Relaxation rate of a facilitated spin chain with a softened constraint

In equilibrium the sites of an infinite chain independently hold 0 or 1, with probabilities 1/4 and 3/4. Site i is redrawn at rate 1 if at least one of the sets {i + 1} and {i + 2} holds only 1's, and at rate 1/100 otherwise. Bound the generator's gap Δ.

All bounds are rounded outwards (lower ones down, upper ones up). The percentage width comes from the printed bounds, as does the percentage after “at least”, which is rounded down.

Minus the generator is H = Σhᵢ, where hᵢ = g(1 − average over site i), and the rate g depends on the context, which is written with a dot for that site. Comparison with independent sites gives Δ ≥ 1/100.

On 2 free sites (in parentheses) between fixed ones, the nonzero blocks of H are
(00,01,10,11)00: [[6,−3,−3,0], [−1,301,0,−300], [−1,0,4,−3], [0,−100,−1,101]]/400, characteristic polynomial x(100x − 1)(40000x² − 40800x + 701), eigenvalues 0, 1/100, 0.0175, 1.00
(00,01,10,11)01: [[303,−300,−3,0], [−100,400,0,−300], [−1,0,301,−300], [0,−100,−100,200]]/400, characteristic polynomial x(x − 1)(400x² − 804x + 305), eigenvalues 0, 0.507, 1, 1.50
(00,01,10,11)10 (and 1 more with this spectrum): [[6,−3,−3,0], [−1,4,0,−3], [−1,0,4,−3], [0,−1,−1,2]]/4, eigenvalues 0, 1 (×2), 2

On 3 free sites, the slowest blocks of H are
(000,001,010,011,100,101,110,111)00: [[9,−3,−3,0,−3,0,0,0], [−1,601,0,−300,0,−300,0,0], [−1,0,304,−3,0,0,−300,0], [0,−100,−1,401,0,0,0,−300], [−1,0,0,0,7,−3,−3,0], [0,−100,0,0,−1,401,0,−300], [0,0,−100,0,−1,0,104,−3], [0,0,0,−100,0,−100,−1,201]]/400, eigenvalues 0, 1/100, 0.0175, 0.0250, 1.00, …
(000,001,010,011,100,101,110,111)01: [[306,−300,−3,0,−3,0,0,0], [−100,700,0,−300,0,−300,0,0], [−1,0,601,−300,0,0,−300,0], [0,−100,−100,500,0,0,0,−300], [−1,0,0,0,304,−300,−3,0], [0,−100,0,0,−100,500,0,−300], [0,0,−100,0,−1,0,401,−300], [0,0,0,−100,0,−100,−100,300]]/400, eigenvalues 0, 0.507, 0.603, 1, 1.09, …

A short certificate, checked exactly, is M = 0.24{h₁,h₂} + 0.76{h₂,h₃} + {h₁,h₃} + ΣᵢΣ_P aᵢ(P) g(P) Pᵢ ≥ 0, where h = Σg(P) P, with one projector P for each context:
context | g | a₁, a₂, a₃ | g − Σa
·00 | 1/100 | −0.02, −0.01, 0.005 | 0.035
·01 | 1 | 1.55, −0.813, 0.228 | 0.035
·10 | 1 | 0.3, 0.6, 0.065 | 0.035
·11 | 1 | −0.16, 1.1, 0.025 | 0.035
The anticommutators have total weight 1 at each distance up to 2, as in H², and farther terms commute and have products ≥ 0. So the translates of M add up to at most H² − 0.035H, and Δ ≥ 0.035.

Upper bounds. A test function Σₓe^(ikx)uₓ gives Δ ≤ f/S, its Dirichlet form over its variance, per site. Below, [w] is 1 where the string w occurs and 0 elsewhere. For u = [0] at k = 0, f sums probability × rate × |change|² over one direction of each move that contributes: (1→0)00 3/64 × 1/400 × 1; (1→0)01 9/64 × 1/4 × 1; (1→0)1 9/16 × 1/4 × 1. S is the Fourier sum of the covariances at all distances, and both come from unrounded values. The best few distinct bounds from each length of string, with k the best multiple of π/2 or π/3 for each u:
u | mean | covariance at distance 0, 1, … | k | S | f | Δ ≤
[0] | 1/4 | 3/16 | 0 | 3/16 | 0.176 | 0.939
[10] | 3/16 | 39/256, −9/256 | π | 57/256 | 0.220 | 0.989
[11] | 9/16 | 63/256, 27/256 | 0 | 117/256 | 0.483 | 1.06
[000] | 1/64 | 63/4096, 15/4096, 3/4096 | 0 | 99/4096 | 9999/409600 | 101/100
[101] | 9/64 | 495/4096, −81/4096, 27/4096 | π | 711/4096 | 0.187 | 1.08
[0000] | 1/256 | 255/65536, 63/65536, 15/65536, 3/65536 | 0 | 417/65536 | 0.00615 | 0.967
[00000] | 1/1024 | 0.000976, 0.000243, 0.0000601, 0.0000143, … | 0 | 0.0016165 | 0.0015500 | 0.959
[000000] | 1/4096 | 0.000244, 0.0000610, 0.0000152, 3.76×10⁻⁶, … | 0 | 0.0004061 | 0.0003906 | 0.962
Optimizing u on 2, 3, 7, 9 sites (2, 4, 64, 256 parameters, 0.4 s) gives Δ ≤ 0.925, 0.821, 0.706, 0.686.

Lower bounds. Let εₘ be the least nonzero level of m consecutive terms with the worst fixed boundary. Terms more than 2 apart commute, so their products are ≥ 0, and ‖h‖ ≤ 1. Squaring the block and adding its translates, as Knabe did, then gives Δ ≥ (mεₘ − 2²)/(m − 2), which no length below makes positive. More flexibly, a semidefinite program makes Σᵢⱼhᵢhⱼ/(m − |i − j|) − γΣhᵢ/m + Y⊗1 − 1⊗Y ≥ 0 on the block, where Y acts on the excited states of m − 1 terms, within each class of strings that they connect. Over all translates Y cancels and only distant products are missing, so H² ≥ γH and Δ ≥ γ.
m | largest matrix | εₘ ≥ | that boundary | unknowns in Y | γ | seconds
3 | 8 | 1/100 | …00 | 24 | 0.0373 | 0.02
4 | 16 | 1/100 | …00 | 112 | 0.0523 | 0.03
5 | 32 | 1/100 | …00 | 480 | 0.0673 | 0.09
6 | 64 | 1/100 | …00 | 1984 | 0.0822 | 2
7 | 128 | 0.0099999 | …00 | 8064 | 0.0972 | 96
8 | 256 | 0.0099999 | …00 | – | not run | 0.1

What mattered at m = 6. Each version of that inequality is limited by a worst block state (uncertified), whose products at distance 0, 1, … add up to about the best γ, in units of its energy. With Y = 0 it has ≈0, ≈0, ≈0, ≈0, ≈0, 100% of its energy on successive terms, whereas Y forces equal shares.
version | % of its energy in the leading contexts | products by distance | γ
Y = 0 | ·00: 100 | 0.0100, ≈0, ≈0, ≈0, ≈0, ≈0 | 0.00999
no products beyond distance 2 | ·00: 100, the rest: <1 | 0.0121, 0.0134, 0.0119 | 0.0373
full | ·00: 100, the rest: <1 | 0.0121, 0.0134, 0.0119, 0.0150, 0.0149, 0.0149 | 0.0822

So 0.0972 ≤ Δ ≤ 0.686, a width of 86% of the upper bound. The level ε₈ ≤ 0.0100001, with ≈0, ≈0, ≈0, ≈0, ≈0, ≈0, ≈0, 100% of its energy on successive terms, lies at least 89% below Δ: the ends put it inside the bulk gap.